Pairing of 76 active spin-½ atoms in shells of an isotropic three-dimensional trap: quasi-spin bounds

The model keeps six levels at ε = 0, 1, 2, 3, 4, 5 (in model units), with room for Ω = 1, 3, 6, 10, 15, 21 time-reversed pairs. All 76 spin-½ atoms are paired (seniority 0). With p_j pairs in level j, and S₊ = Σ S_j₊ creating a pair in any state,
H = 2 p₂ + 4 p₃ + 6 p₄ + 8 p₅ + 10 p₆ − G S₊S₋, G = 0.25.
Bound the lowest energy E in this sector.

Bounds are rounded outwards (lower ones down, upper ones up), and the terms that go into them to the safe side. Gaps come from the printed numbers, unless stated otherwise.

The levels are quasi-spins 1/2, 3/2, 3, 5, 15/2, 21/2, with S_j₊S_j₋ = p_j(Ω_j − p_j + 1). The Fermi sea p = (1, 3, 6, 10, 15, 3) gives E ≤ 240 − 0.25·(1·1 + 3·1 + 6·1 + 10·1 + 15·1 + 3·19) = 217. The total quasi-spin is ≤ 28, so its Casimir gives S₊S₋ ≤ 38·19 = 722 and E ≥ 240 − 0.25·722 = 59.5. The state φ that attains 722 fills each level to 19/28, and has energy (19/28)·420 − 180.5 ≤ 104.5.

Schur complement. The state φ draws 38 of 56 places without replacement, so its energy variance is (38·18/55)·[3528/56 − (420/56)²] ≤ 83.95. Orthogonal to φ the quasi-spin is ≤ 27, so S₊S₋ ≤ 37·18 and H ≥ 240 − 0.25·666 = 73.5. The lower root of (104.5 − E)(73.5 − E) = 83.95 gives E ≥ 70.9.

Cauchy–Schwarz. Here the hole ordering S₊S₋ = S₋S₊ + 20 does better. With weights w = 0.017, 0.06, 0.095, 0.176, 0.267, 0.385 of sum 1, S₋S₊ ≤ Σ S_j₋S_j₊/w_j, so H ≥ Σ f_j(p_j) − 5 with convex f_j:
f₁ = −(0.25/0.017)(p + 1)(1 − p), increments 14.7
f₂ = 2 p − (0.25/0.06)(p + 1)(3 − p), increments −2.2, 6.2, 14.5
f₃ = 4 p − (0.25/0.095)(p + 1)(6 − p), increments −6.5, −1.3, 4.0, 9.3, 14.5, 19.8
f₄ = 6 p − (0.25/0.176)(p + 1)(10 − p), increments −5.4, −2.5, 0.3, 3.2, …, 20.2
f₅ = 8 p − (0.25/0.267)(p + 1)(15 − p), increments −4.2, −2.3, −0.4, 1.4, …, 22.0
f₆ = 10 p − (0.25/0.385)(p + 1)(21 − p), increments −2.3, −1.0, 0.3, 1.6, …, 23.6
The 38 smallest increments end at 14.5 (next: 14.5) and give p = (0, 3, 4, 8, 10, 13), so E ≥ −14.71 + 6 − 10.32 + 22.43 + 28.5 + 57.27 − 5 ≥ 84.1.

Two-level pieces. Write H as a sum of five pieces, each with one step of the spectrum and a share of G, so that E is at least the sum of their minima. With q pairs above level k, a piece is tridiagonal in q, for two quasi-spins that Perron–Frobenius makes maximal.
k | piece | quasi-spins | q | lowest ≥
1 | 2 q − 0.0025 S₊S₋ | 1/2, 55/2 | 37 to 38 | 72.23
2 | 2 q − 0.025 S₊S₋ | 2, 26 | 34 to 38 | 51.12
3 | 2 q − 0.055 S₊S₋ | 5, 23 | 28 to 38 | 20.74
4 | 2 q − 0.08 S₊S₋ | 10, 18 | 18 to 36 | −11.32
5 | 2 q − 0.0875 S₊S₋ | 35/2, 21/2 | 3 to 21 | −37.14
Piece 1 has diagonal (72.24, 74.29) and off-diagonal −0.0025·(√684). Shifted by −72.23, its pivots are 0.0100, 1.6 > 0.
Piece 2 has diagonal (51.75, 54.1, 56.55, 59.1, 61.75) and off-diagonal −0.025·(√2520, √3672, √3552, √2280). Shifted by −51.12, its pivots are 0.630, 0.480, 0.649, 4.56, 10 > 0.
Summing all five, E ≥ 95.63.

Barta. No off-diagonal element of H is positive, so E is at least the least local energy Hψ/ψ of any ψ > 0. With the amplitude Π x_j^p_j on each placement of the 38 pairs, Hψ/ψ = Σ 2ε_j p_j − G[38 + (Σ p_j/x_j)(Σ (Ω_j − p_j) x_j)]. For x = 1, 0.901, 0.815, 0.717, 0.629, 0.538, the five lowest of the 5,525 fillings p and the highest are
(1, 3, 6, 10, 15, 3): 240 − 0.25·(38 + 55.063·9.684) ≥ 97.19
(0, 0, 0, 2, 15, 21): 342 − 0.25·(38 + 65.671·14.329) ≥ 97.25
(1, 3, 6, 10, 0, 18): 270 − 0.25·(38 + 59.096·11.049) ≥ 97.26
(1, 1, 0, 0, 15, 21): 332 − 0.25·(38 + 64.991·13.862) ≥ 97.27
(0, 1, 0, 1, 15, 21): 338 − 0.25·(38 + 65.3855·14.145) ≥ 97.28
(0, 0, 4, 10, 15, 9): 286 − 0.25·(38 + 59.431·11.789) ≥ 101.34
So E ≥ 97.19.

The projected BCS state (S₁₊ + 0.89 S₂₊ + 0.79 S₃₊ + 0.69 S₄₊ + 0.6 S₅₊ + 0.52 S₆₊)³⁸|0⟩/38! has a squared norm of about 0.0650, the t³⁸ coefficient of (1 + t) (1 + 0.7921 t)³ (1 + 0.6241 t)⁶ (1 + 0.4761 t)¹⁰ (1 + 0.36 t)¹⁵ (1 + 0.2704 t)²¹. It has ⟨p⟩ ≈ 0.851, 2.46, 4.68, 7.30, 10.1, 12.7 and, from unrounded values, Σ 2ε_j⟨p_j⟩ ≤ 274.436 and ⟨S₊S₋⟩ ≥ 702.0696, so E ≤ 274.436 − 0.25·702.0696 ≤ 98.919. Barta's least and greatest local energies Hψ/ψ for a converged ψ > 0 (5,525 components, 0.2 s) give 98.915 ≤ E ≤ 98.916, with ⟨p⟩ ≈ 0.852, 2.46, 4.69, 7.31, 10.1, 12.6. That upper bound is a gain of 118.084 on the sea, of which this projected state misses 0.0025%.

The column G = 0.25 gives the gap from each lower bound above to 98.916, as a share of that gain. The other two use their own gains, and retuned, unrounded bounds.
method | G = 0.0625 | G = 0.25 | G = 1 | time
Casimir | 227% | 33% | 7.4% | <1 ms
Schur | 214% | 24% | 0.63% | <1 ms
Cauchy–Schwarz | 15% | 13% | 13% | 0.2 s
two-level pieces | 35% | 2.8% | 0.19% | 0.2 s
Barta | 27% | 1.5% | 0.087% | 0.1 s